Covering a molecule with small reduced density matrices: 7 electrons in 6 orbitals of Cu(CN)H₂⁻ with its C–N bond stretched to 1.35 Å

Cu(CN)H₂⁻, trigonal planar at the metal, with its C–N bond stretched from 1.17 to 1.35 Å. It lies in the yz plane. We keep 7 electrons in 6 localized ROHF/def2-SVP orbitals of the doublet, and freeze the other 38. Filled in the mean field: 1 = sp(N), 2 = πy(C–N), 3 = πx(C–N). Half filled: 4 = dyz(Cu). Empty: 5 = πx*(C–N), 6 = πy*(C–N).

H = Σ h_pq E_pq + ½ Σ (pq|rs)(E_pq E_rs − δ_qr E_ps), where E_pq = a_p†a_q + b_p†b_q, and a and b annihilate up and down electrons. Our bounds are for this finite model, defined by these rounded integrals, with h_pq = h_qp, (pq|rs) = (qp|rs) = (rs|pq) and all others zero. All energies are in millihartree.
h11 = −3165, h22 = −2678, h33 = −2673, h44 = −1688, h55 = −2429, h66 = −2398, h24 = 88, h26 = 376, h35 = 388, h46 = −139
(11|11) = 753, (11|22) = 465, (11|33) = 464, (11|44) = 156, (11|55) = 464, (11|66) = 457, (22|22) = 481, (22|33) = 444, (22|44) = 213, (22|55) = 452, (22|66) = 483, (33|33) = 482, (33|44) = 209, (33|55) = 487, (33|66) = 449, (44|44) = 970, (44|55) = 238, (44|66) = 244, (55|55) = 528, (55|66) = 484, (66|66) = 522
(12|12) = 48, (13|13) = 47, (14|14) = 1, (15|15) = 54, (16|16) = 52, (23|23) = 19, (24|24) = 9, (25|25) = 14, (26|26) = 150, (35|35) = 153, (36|36) = 14, (45|45) = 1, (46|46) = 10, (56|56) = 21
(11|24) = −40, (11|26) = −175, (11|35) = −179, (11|46) = 37, (22|24) = −27, (22|26) = −46, (22|35) = −43, (22|46) = 25, (33|24) = −24, (33|26) = −40, (33|35) = −48, (33|46) = 22, (44|24) = 58, (44|26) = 44, (44|35) = 50, (44|46) = −71, (55|24) = −19, (55|26) = −11, (55|35) = −12, (55|46) = 21, (66|24) = −21, (66|26) = −6, (66|35) = −9, (66|46) = 23
(12|14) = −7, (12|16) = −48, (13|15) = −49, (14|16) = 8, (23|25) = −3, (23|34) = −2, (23|36) = −3, (23|45) = 2, (23|56) = 17, (24|26) = 20, (24|35) = 18, (24|46) = −8, (25|34) = 1, (25|36) = 14, (25|45) = −1, (26|35) = 123, (26|46) = −15, (34|36) = 1, (34|56) = −1, (35|46) = −13, (36|45) = −1, (36|56) = 1, (45|56) = 2

We want to raise a lower bound on the energy E of the lowest doublet by treating small clusters of orbitals exactly. Which clusters should they be, and how much does it matter that they agree where they overlap? The variational 2-RDM (two-electron reduced density matrix) lower bound, or bootstrap, is a semidefinite program. Its unknowns are the one- and two-body moments (expectation values), and it minimizes ⟨H⟩ under conditions that the true state meets. The moments that it finds, the minimizer, need not be those of any state. They can be taken real, and averaged over spin rotations and the changes of orbitals' signs that leave H unchanged. For an open shell, averaging over rotations makes the program smaller but the bound weaker. We start with the sum rules ⟨N⟩ = 7, ⟨E_pq N⟩ = 7⟨E_pq⟩ and ⟨S²⟩ = ¾, and with ⟨O†O⟩ ≥ 0 for every O that removes two electrons (the P condition), adds two (Q) or moves one (G). At each step we try several further conditions, and keep the cheapest that gains at least nine tenths as much as the best.

For orbital 1, say, α1 = a1†a1, β1 = b1†b1, α1′ = 1 − α1, n1 = E11, m1 = 2 − n1, q1 = n1 − 1, S1 is its spin, and z1, s1 and d1 project on zero, single and double occupation. A configuration lists the number of electrons in each orbital. The upper bound comes from a trial state, here the lowest doublet eigenvector, at −10693.771. Its main configurations, with their weights rounded down, are 222100 90.3%, 211111 3.1%, 220120 2.7%, 202102 2.5%, 200122 0.36%, 212101 0.23%. Numbers are computed in floating point unless they are called proved. Proved bounds are rounded outwards. Unproved energies and gains can be off by 1 in their last digit, as we round them so that they add up. Working uses the printed numbers, an expectation value given without working uses the unrounded moments, and a 0 may be a small number rounded.

Step 1. P, Q and G give −10701.376, which leaves a gap of 7.605. We show a few of the moments, rounded, in units of 10⁻⁴. We mostly pick ones that differ a lot from the trial state's, or that a test below depends on.
moment | meaning | trial state | minimizer
d6 | πy*(C–N) doubly occupied | 312 | 382
S2·S4 | spin correlation of πy(C–N) and dyz(Cu) | 1 | 148
S3·S4 | spin correlation of πx(C–N) and dyz(Cu) | 0 | 261
S4·S5 | spin correlation of dyz(Cu) and πx*(C–N) | 1 | 257
S4·S6 | spin correlation of dyz(Cu) and πy*(C–N) | −22 | −686
E64 | an electron from dyz(Cu) to πy*(C–N) | 118 | 475
E62E53 | electrons from πy(C–N) to πy*(C–N) and from πx(C–N) to πx*(C–N) | −3283 | −3718
Against the trial state, the minimizer changes the terms of H that move no electrons by +15.06. Among the others, it saves most on moving two electrons from πy(C–N) and πx(C–N) to πx*(C–N) and πy*(C–N) (−10.53), then an electron from dyz(Cu) to πy*(C–N) (−5.64), then a pair from πy(C–N) to πy*(C–N) (−3.51).

Erdahl's T1 condition is ⟨O†O + OO†⟩ ≥ 0 for any sum O of products of three annihilators. The three-body terms cancel. T2 is like T1, but for products of a creator followed by two annihilators. The negative eigenvalues of the whole T1 matrix, over spin orbitals, add up to −3234 in those units, with most weight on products of the orbitals 246 (32%), 345 (21%), 346 (11%) and 245 (7%). Those of T2 add up to −12790, led by 6†46 (10%), 4†26 (7%), 4†35 (5%) and 6†26 (5%).

To find the numbered tests, we scan thousands of simple inequalities at the minimizer, and pick a few that it breaks, favouring short ones with a large estimated gain.

(1) The spin of πy*(C–N) can't pair fully with πy(C–N) and dyz(Cu) at once. They have spin j ≤ 1, and its product with a spin ½ is at least −(j + 1)/2. So S6·(S2 + S4) ≥ −s6.
⟨s6 + S2·S6 + S4·S6⟩ = 362 + (−192) + (−686) = −516, which is impossible. The trial state gives 144.

(2) An odd number of electrons in πx(C–N), dyz(Cu) and πx*(C–N) leaves a net spin. With Y = m3 + q4 − n5 and T = S3 − S4 + S5, Y + 2Tz is odd, so its square is at least 1, and averaging over rotations gives 3Y² + 4T² ≥ 3.
⟨Y²⟩ = ⟨1 + m3 + n5 + 2 z3 − s4 + 2 d5 + 2 m3q4 − 2 m3n5 − 2 q4n5⟩ = 10000 + 1110 + 1107 + 2(368) − 9914 + 2(372) + 2(33) − 2(1824) − 2(10) = 181
⟨T²⟩ = ⟨¾ s3 + ¾ s4 + ¾ s5 − 2 S3·S4 + 2 S3·S5 − 2 S4·S5⟩ = ¾(373) + ¾(9914) + ¾(363) − 2(261) + 2(−219) − 2(257) = 6513.5
⟨3Y² + 4T² − 3⟩ = 3(181) + 4(6513.5) − 30000 = −3403, which is impossible. The trial state gives 635.

We can ask that a few orbitals have a positive reduced density matrix, with only the electron numbers and spins that the other orbitals can complete. Its higher moments are new unknowns, shared with any other condition on those orbitals.
A condition's cost is its number of Lagrange multipliers: one for an equation or inequality, and r(r + 1)/2 for each spin block with r rows, which makes 2034 for P, Q and G. Its least eigenvalue is that of its matrix at the current minimizer, in the moments' units, with a row for each distinct product of operators. Its gain is the rise in the bound when we add it and solve again. A density matrix has a row for each allowed state. Higher moments are chosen to make the least eigenvalue as large as possible, even where kept conditions share them.
We rank the small sets of orbitals by an estimate of their gain, and try the leading ones and a few others. Once we have kept two sets of four orbitals, we rank only sets of three, and try a set of four only if a test points to it or it was a runner-up in the last step.
condition | cost | least eigenvalue | gain
density matrix of {2,4,6} | 104 | −21 | 1.544
density matrix of {3,4,5} | 104 | −32 | 0.950
density matrix of {3,5,6} | 104 | −3.8 | 0.504
density matrix of {4,5,6} | 104 | −22 | 0.831
density matrix of {1,3,4,5} | 846 | −9.9 | 1.231
density matrix of {3,4,5,6} | 846 | −11 | 1.673
We keep the density matrix of {2,4,6}, and the gap falls to 6.061.

T2′ extends T2 by letting each of its two squares add its own single annihilators, on any of the same orbitals, to O. Braces limit O to some orbitals. Doublet or quartet limits O to that spin. Three-positivity is ⟨O†O⟩ ≥ 0 for every O with terms of degree one and three, with the three-body moments as new unknowns.
How much of that density matrix was needed? Each of these follows from it, and is tried in its place.
condition | cost | least eigenvalue | gain | part of its gain
T1 on {2,4,6} | 37 | −210 | 1.438 | 93%
quartet T2 on {2,4,6} | 45 | −326 | 1.109 | 72%
density matrices of {2,4}, {2,6} and {4,6} | 45 | −69 | 0.668 | 43%
T2′ on {2,4,6} | 606 | −326 | 1.388 | 90%
T1 on {2,4,6} plus T2′ on {2,4,6} | 643 | – | 1.438 | 93%
three-positivity on {2,4,6} | 1094 | −203 | 1.529 | 99%

Step 2.
moment | meaning | trial state | minimizer
m3n5 | holes in πx(C–N) times electrons in πx*(C–N) | 1572 | 1781
S3·S6 | spin correlation of πx(C–N) and πy*(C–N) | 74 | 120
S4·S5 | spin correlation of dyz(Cu) and πx*(C–N) | 1 | 141
S4·S6 | spin correlation of dyz(Cu) and πy*(C–N) | −22 | −145
E62E53 | electrons from πy(C–N) to πy*(C–N) and from πx(C–N) to πx*(C–N) | −3283 | −3705

(3) The spin of πy*(C–N) can couple to πx(C–N) only while that holds one electron, and S3·S6 is −¾ in a singlet and ¼ in a triplet. So S3·S6 ≤ ¼ s3.
⟨¼ s3 − S3·S6⟩ = ¼(377) − 120 = −25.75, which is impossible. The trial state gives 7.7.

(4) This tests the amplitude for moving a pair from πx*(C–N) to πy*(C–N) with the T2 operators u = a6†a3a5, v = b6†a3b5 and w = b5†a3b6, writing (u,v) for ⟨u†v + vu†⟩.
(u,u) = ⟨α3α5α6′ + α3′α5′α6⟩ = ⟨½ n5 − ¼ m3n5 + ¼ m3n6 − ¼ n5n6 + ⅓ S3·S5 − ⅓ S3·S6 − ⅓ S5·S6⟩ = ½(1097) − ¼(1781) + ¼(521) − ¼(563) + ⅓(−224) − ⅓(120) − ⅓(−184) ≈ 39
(v,v) = ⟨α3β5β6′ + α3′β5′β6⟩ = ⟨½ n5 − ¼ m3n5 + ¼ m3n6 − ¼ n5n6 − ⅓ S3·S5 + ⅓ S3·S6 − ⅓ S5·S6⟩ = ½(1097) − ¼(1781) + ¼(521) − ¼(563) − ⅓(−224) + ⅓(120) − ⅓(−184) ≈ 269
(w,w) = ⟨α3β5′β6 + α3′β5β6′⟩ = ⟨½ n6 + ¼ m3n5 − ¼ m3n6 − ¼ n5n6 + ⅓ S3·S5 − ⅓ S3·S6 − ⅓ S5·S6⟩ = ½(1129) + ¼(1781) − ¼(521) − ¼(563) + ⅓(−224) − ⅓(120) − ⅓(−184) ≈ 685
(u,v) = ⟨a5†b6†b5a6⟩ = ⟨−⅔ S5·S6⟩ = −⅔(−184) ≈ 123
(u,w) = ⟨a6†b6†b5a5⟩ = ⟨½ E65²⟩ = ½(202) = 101
(v,w) = 0
For O = 7u − 3v − w, (O,O) = 49(39) + 9(269) + 685 − 42(123) − 14(101) + 6(0) = −1563, which is impossible. The trial state gives 789.

An independent density matrix keeps its higher moments to itself, which matters only if it has two or more orbitals in common with another.
condition | cost | least eigenvalue | gain if independent | gain
density matrix of {3,6} | 15 | −13 | – | 0.080
density matrix of {1,2,4} | 104 | −1.7 | 0.011 | 0.011
density matrix of {1,3,5} | 104 | −1.3 | – | 0.225
density matrix of {2,3,5} | 104 | −4.7 | – | 0.480
density matrix of {3,4,5} | 104 | −7.9 | – | 0.179
density matrix of {3,5,6} | 104 | −3.7 | – | 0.501
density matrix of {4,5,6} | 104 | −6.3 | 0.049 | 0.053
density matrix of {1,3,5,6} | 846 | −1.1 | – | 0.975
density matrix of {2,3,5,6} | 846 | −1.9 | 2.481 | 2.651
We keep the density matrix of {2,3,5,6}, and the gap falls to 3.410.

Step 3.
moment | meaning | trial state | minimizer
S2·S6 | spin correlation of πy(C–N) and πy*(C–N) | −185 | −218
S4·S5 | spin correlation of dyz(Cu) and πx*(C–N) | 1 | 63
S4·S6 | spin correlation of dyz(Cu) and πy*(C–N) | −22 | −93
E42E64 | electrons from πy(C–N) to dyz(Cu) and from dyz(Cu) to πy*(C–N) | 544 | 889
E62E53 | electrons from πy(C–N) to πy*(C–N) and from πx(C–N) to πx*(C–N) | −3283 | −3510

The negative eigenvalues of T1 add up to −917, led by 236 (15%), 345 (11%), 256 (10%) and 245 (8%). Those of T2 add up to −4310, led by 5†35 (4%), 3†35 (4%), 5†26 (4%) and 4†26 (4%).

(5) This tests the amplitude for moving an electron from πy(C–N) to πy*(C–N) with the T2 operators u = b6†a2a6, v = b3†a2a3 and w = b4†a4a6.
(u,u) = ⟨α2α6β6′ + α2′α6′β6⟩ = ⟨½ n6 − d6 + ⅔ S2·S6⟩ = ½(1020) − 317 + ⅔(−218) ≈ 48
(v,v) = ⟨α2α3β3′ + α2′α3′β3⟩ = ⟨½ m3 − z3 + ⅔ S2·S3⟩ = ½(1035) − 333 + ⅔(−141) = 90.5
(w,w) = ⟨α4β4′α6 + α4′β4α6′⟩ = ⟨½ s4 + ⅔ S4·S6⟩ = ½(9967) + ⅔(−93) = 4921.5
(u,v) = ⟨−a3†b6†b3a6⟩ = ⟨⅔ S3·S6⟩ = ⅔(85) ≈ 57
(u,w) = ⟨−a4†b6†b4a2⟩ = ⟨−⅙ E62 − ⅙ E62q4 − ⅓ E42E64⟩ = −⅙(152) − ⅙(−13) − ⅓(889) = −319.5
(v,w) = 0
For O = 15u − 9v + w, (O,O) = 225(48) + 81(90.5) + 4921.5 − 270(57) + 30(−319.5) − 18(0) = −1923, which is impossible. The trial state gives 3664.

condition | cost | least eigenvalue | gain if independent | gain
density matrix of {1,2,5} | 104 | −0.10 | 0.005 | 0.006
density matrix of {1,3,5} | 104 | −0.47 | 0.065 | 0.070
density matrix of {3,4,6} | 104 | −4.7 | 0.083 | 0.158
density matrix of {4,5,6} | 104 | −2.4 | 0.062 | 0.127
density matrix of {2,3,4,6} | 846 | −1.9 | 0.649 | 0.920
density matrix of {2,4,5,6} | 846 | −1.5 | 0.776 | 0.926
The last addition has raised the gain of the density matrix of {4,5,6} from 0.053 to 0.127. We keep the density matrix of {2,4,5,6}, and the gap falls to 2.484.

In one more step we solve with 5 conditions, but the one that we would keep narrows the gap by only 4%. We stop without it.

These three additions cost 1796. Leaving out each addition in turn would lose 0.000, 2.561 and 0.926. So the density matrix of {2,4,6} could now be dropped. For comparison, P, Q and G would leave 4.730 with the density matrices of all triples at a cost of 2080, or 4.262 with all of T1 at a cost of 2695, or 1.587 with all of T2′ at a cost of 30201.

For the member of the multiplet with Sz = S, which S₊ annihilates, instead of the average over rotations, P, Q and G alone would cost 5772 and leave an energy gap of 5.152.

For the conditions that we kept, the Lagrange multipliers write H as a constant plus terms with nonnegative expectation values (a sum-of-squares certificate, too long to print). Rounding them and the trial state, checking in exact arithmetic and rounding the result outwards proves −10696.256 ≤ E ≤ −10693.771.
Evaluating the certificate in the trial state shows where the remaining gap is, rounded so as to add up: 0.277 in P, 0.159 in Q, 1.684 in G, 0.006 in the density matrix of {2,4,6}, 0.282 in the density matrix of {2,3,5,6} and 0.076 in the density matrix of {2,4,5,6}.